One proton and two neutrons in the 0g9/2 shell with a quadrupole force: bounds on the lowest I = 5/2, T = 1/2 level

One proton and two neutrons occupy one j = 9/2 orbit, a finite basis of 20 states. In MeV,
H = −n₀ − 0.88 n₁ − 0.65 n₂ − 0.35 n₃ − 0.02 n₄ + 0.29 n₅ + 0.48 n₆ + 0.48 n₇ + 0.18 n₈ − 0.55 n₉,
where n_J counts the pairs of angular momentum J = 0, …, 9 (isospin 1 for even J, 0 for odd). The pair energies are those of a pure quadrupole–quadrupole attraction, rounded. Bound E, the lowest of the two levels with total spin I = 5/2 and isospin T = 1/2.

After allowing for any numerical error, bounds are rounded outwards (lower ones down, upper ones up). Gaps and percentages come from the printed numbers.

⟨H⟩ depends only on the mean n_J ≥ 0, so minimizing it under any conditions that every state obeys bounds E from below. There are 3·2/2 = 3 pairs, so E ≥ 3·(−1) = −3. Written as a sum over pairs, T² fixes Y = n₀ + n₂ + n₄ + n₆ + n₈ at T(T + 1)/2 + 3·3·1/8 = 3/2. Likewise I² fixes X = 2 n₁ + 6 n₂ + 12 n₃ + 20 n₄ + 30 n₅ + 42 n₆ + 56 n₇ + 72 n₈ + 90 n₉ at I(I + 1) + 3·1·j(j + 1) = 35/4 + 297/4 = 83. These sum rules give −2.5200, at n₀ = 3/2, n₁ = 13/22 and n₉ = 10/11.

The square of the rank-k multipole operator (k = 2, …, 9) can't be negative. Recoupled into pairs, it is G_k = 3 + 2 Σ R_k(J) n_J ≥ 0, with R_k(J) = −10(−1)^J{9/2 9/2 J; 9/2 9/2 k} (a 6j symbol). The isovector one (k ≥ 1) is G′_k = 9 + 2 (Σ_(J even) − 3 Σ_(J odd)) R_k(J) n_J ≥ 0. The SO(5) quasi-spin Casimir gives n₀ = [(3 − v)(23 − v)/4 + t(t + 1) − 3/4]/10 at seniority v and reduced isospin t. State counting allows (v, t) = (3, 1/2), so n₀ = 0.

Of these 18 inequalities the minimum violates three. Each step imposes the violated one that raises the bound most.
1. Imposing n₀ ≤ 0 gives E ≥ −2.0288, at n₁ = 61/88, n₂ = 3/2 and n₉ = 71/88. In its place, G₃ (which was −0.36) would give −2.4180 and G₅ (which was −0.39) would give −2.4694.
Now all 18 hold. The linear program's multipliers give a certificate, in which no term after the first is negative in this sector. Using Σ n_J = 3,
H = −1623/800 + (197/400) n₃ + (231/400) n₄ + (213/200) n₅ + (199/200) n₆ + (463/400) n₇ + (233/400) n₈ + (131/400) (−n₀) + (43/200) (Y − 3/2) + (3/800) (X − 83) ≥ −1623/800.
Leaving out one group at a time, the linear program falls to −2.4180 without seniority, and can spare the G′_k, the even-rank G_k or the odd-rank G_k.

Trial states in this sector bound E from above. The best I = 5/2, T = 1/2 vector in 32 determinants (30 ms), with n_J ≈ 0, 0, 0.90, 0.35, 0.54, 0.16, 0.06, 0.99, 0, 0, gives E ≤ −0.1713. (A state of greatest G₂ does as well, to four decimals.) The best vector's excess of 1.8575 MeV over −2.0288 comes from the certificate's terms (multiplier times value in the unrounded state), led by (463/400)·0.989 for n₇ (62%), (231/400)·0.545 for n₄ (17%), (197/400)·0.353 for n₃ (9%), (213/200)·0.158 for n₅ (9%) and (199/200)·0.0564 for n₆ (3%).

For O of the form a†a†a† (T1) or a†a†a (T2), the three-body terms of O†O + OO† ≥ 0 cancel, which leaves 49 matrix conditions on the n_J, of size ≤ 10. Step 1 satisfies them all, so they gain nothing.
conditions | E ≥ | gap | time
sum rules | −2.5200 | 159% | <1 ms
linear program | −2.0288 | 126% | 2 ms
+ T1 | −2.0288 | 126% | 30 ms
+ T2 | −2.0288 | 126% | 90 ms
Gaps to the upper bound are shares of the 1.48 MeV spread of the pair energies. So −2.0288 ≤ E ≤ −0.1713 MeV.

Nearby spins have these numbers of levels, two lower bounds and upper bound.
I | levels | linear program | + T1, T2 | E ≤
1/2 | 1 | −2.0588 | −2.0588 | 0.4051
3/2 | 1 | −2.0475 | −2.0475 | 0.2038
5/2 | 2 | −2.0288 | −2.0288 | −0.1713
7/2 | 3 | −2.0025 | −2.0025 | −0.8687
9/2 | 3 | −2.3290 | −2.3290 | −2.0488
11/2 | 3 | −1.9275 | −1.9275 | −1.5009
13/2 | 3 | −1.8788 | −1.8788 | −0.9711
15/2 | 2 | −1.8077 | −1.7510 | −0.4276
The lowest T = 1/2 level lies at or below −2.0488. Run on all 13 possible spins, listed or not, the linear program leaves I = 1/2 or 9/2 for it, the least bound among the rest being −2.0475 at I = 3/2. Adding T1 and T2 excludes no more.